Certifying the spin gap of a seven-site cluster with 14 bonds in the Hubbard model

The seven sites have one orbital each, and the 14 bonds are 1–2–3–4–5–6, 1–4, 1–5, 1–6, 1–7, 2–4, 2–6, 3–5, 3–6 and 3–7. The Hamiltonian is H = −t Σ hᵢⱼ + Σ εᵢnᵢ + U Σ nᵢ↑nᵢ↓, where hᵢⱼ = Σσ (c†ᵢσ cⱼσ + h.c.) hops along a bond. Here t = −1 and U = 4, so energies are in units of |t|. The site energy εᵢ is −2 on sites 1 and 3, and 0 elsewhere.

For six electrons in this finite lattice model, E(S) is the lowest energy with total spin S. Which spin lies lowest, and by how much?

Bounds are rounded outwards (lower ones down, upper ones up). Gaps and ratios come from the rounded numbers.

The one-electron levels are −3.877, −2 (twice), 0 (twice), 0.287 and 3.590, so six free electrons close a shell below a gap of 2.000.

S | multiplets | free electrons | E(S) ≤ (numerical eigenvector)
0 | 490 | −15.75 | −10.083
1 | 588 | −13.75 | −10.010
2 | 140 | −11.75 | −9.280
3 | 7 | −7.59 | −7.589

The trial states suggest Δ = E(1) − E(0) ≈ 0.073, but a positive lower bound on Δ needs a lower bound on E(1) above −10.083. We minimize ⟨H⟩ over moments for which ⟨A†B⟩ is a positive semidefinite matrix, and verify the dual solution in interval arithmetic. The sector enters as ⟨A†Z⟩ = 0 for Z = Σnᵢ − 6 and the total Sᶻ − S and S⁺, which annihilate a multiplet's top state. Moments are averaged over the 16 permutations of the sites that preserve H. Rung 0 draws A and B from 1, cᵢσ, nᵢ, nᵢ↑nᵢ↓, cᵢ↑cᵢ↓ and the spins Sᵢ, and each later rung adds a family, all together with adjoints, spin-rotated images and i ↔ j.

rung | added | moments | seconds | E(0) ≥ | E(1) ≥ | Δ ≥ | Δ ≤
0 | – | 45 and 78 | 0.1 | −13.092 | −13.092 | −3.009 | 3.082
1 | nᵢ↓cᵢ↑ on the 7 sites | 60 and 108 | 0.09 | −11.209 | −10.821 | −0.738 | 1.199
2 | Sᶻᵢcⱼ↑ + S⁻ᵢcⱼ↓ on the 14 bonds | 128 and 255 | 0.3 | −10.517 | −10.402 | −0.319 | 0.507
3 | Sᶻᵢcₖ↑ + S⁻ᵢcₖ↓ on the 7 pairs i, k two bonds apart | 179 and 383 | 0.4 | −10.280 | −10.192 | −0.109 | 0.270
4 | c†ⱼ↓cᵢ↑cᵢ↓ on the 14 bonds | 275 and 597 | 1.0 | −10.266 | −10.176 | −0.093 | 0.256
5 | c†ᵢσ cⱼσ′ and cᵢσ cⱼσ′ on the 14 bonds | 301 and 667 | 1.1 | −10.246 | −10.152 | −0.069 | 0.236
6 | nᵢcⱼ↑ on the 14 bonds | 422 and 910 | 2.8 | −10.221 | −10.133 | −0.050 | 0.211

No rung proves Δ > 0: the last leaves 0.123 between the bounds on E(1), which is 1.7 times the expected gap. Here the sectors are small enough for verified Cholesky factorizations of H − E. With the numerical eigenvectors they give −10.0836 ≤ E(0) ≤ −10.0835 and −10.0103 ≤ E(1) ≤ −10.0102, so 0.0732 ≤ Δ ≤ 0.0734. They also give E(S) ≥ −9.2804 for every remaining spin, so the ground state is a singlet. The differences of each rung's two lower bounds, 0.388, 0.115, 0.088, 0.090, 0.094 and 0.088 from rung 1 on, are only estimates. At rung 6, a rotation-invariant mixture with only ⟨S²⟩ ≥ 2 has 422 moments and gives E(1) ≥ −10.201, a loss of 0.068. Keeping Sᶻ = 1 but dropping the condition on S⁺ gives −10.137, a loss of 0.004.

Some uncertified moments at rung 6, beside the symmetry-averaged trial states', are:

moment | S = 0, optimum | S = 0, trial | S = 1, optimum | S = 1, trial
⟨Sᶻ₁⟩ | 0.000 | 0.000 | 0.258 | 0.270
⟨Sᶻ₂⟩ | 0.000 | 0.000 | 0.104 | 0.003
⟨Sᶻ₇⟩ | 0.000 | 0.000 | 0.069 | 0.447
⟨h₁₂⟩ | −0.488 | −0.576 | −0.472 | −0.589
⟨h₁₇⟩ | −0.752 | −0.468 | −0.777 | −0.411
⟨h₂₄⟩ | −0.645 | −0.567 | −0.651 | −0.587
electrons per orbital at −3.877 | 1.870 | 1.887 | 1.849 | 1.892
electrons per orbital at −2.000 | 1.385 | 1.393 | 1.371 | 1.400
electrons per orbital at 0.000 | 0.423 | 0.148 | 0.467 | 0.138
electrons per orbital at 0.287 | 0.463 | 0.966 | 0.427 | 0.983

For other values of U the first rungs give these lower bounds on Δ.

U | E(0) ≤ | E(1) ≤ | difference | rung 1 | rung 2 | rung 3 | rung 4 | rung 5 | rung 6
−8 | −34.697 | −28.194 | 6.503 | 5.945 | 6.143 | 6.304 | 6.374 | 6.462 | 6.484
−2 | −19.755 | −17.111 | 2.644 | 2.446 | 2.523 | 2.592 | 2.617 | 2.640 | 2.642
1 | −13.976 | −12.547 | 1.429 | 1.284 | 1.320 | 1.368 | 1.379 | 1.414 | 1.418
2 | −12.352 | −11.500 | 0.852 | 0.487 | 0.608 | 0.722 | 0.740 | 0.778 | 0.790
8 | −8.532 | −8.553 | −0.021 | −1.382 | −0.603 | −0.346 | −0.328 | −0.301 | −0.269
16 | −7.472 | −7.754 | −0.282 | −1.847 | −0.928 | −0.721 | −0.696 | −0.677 | −0.641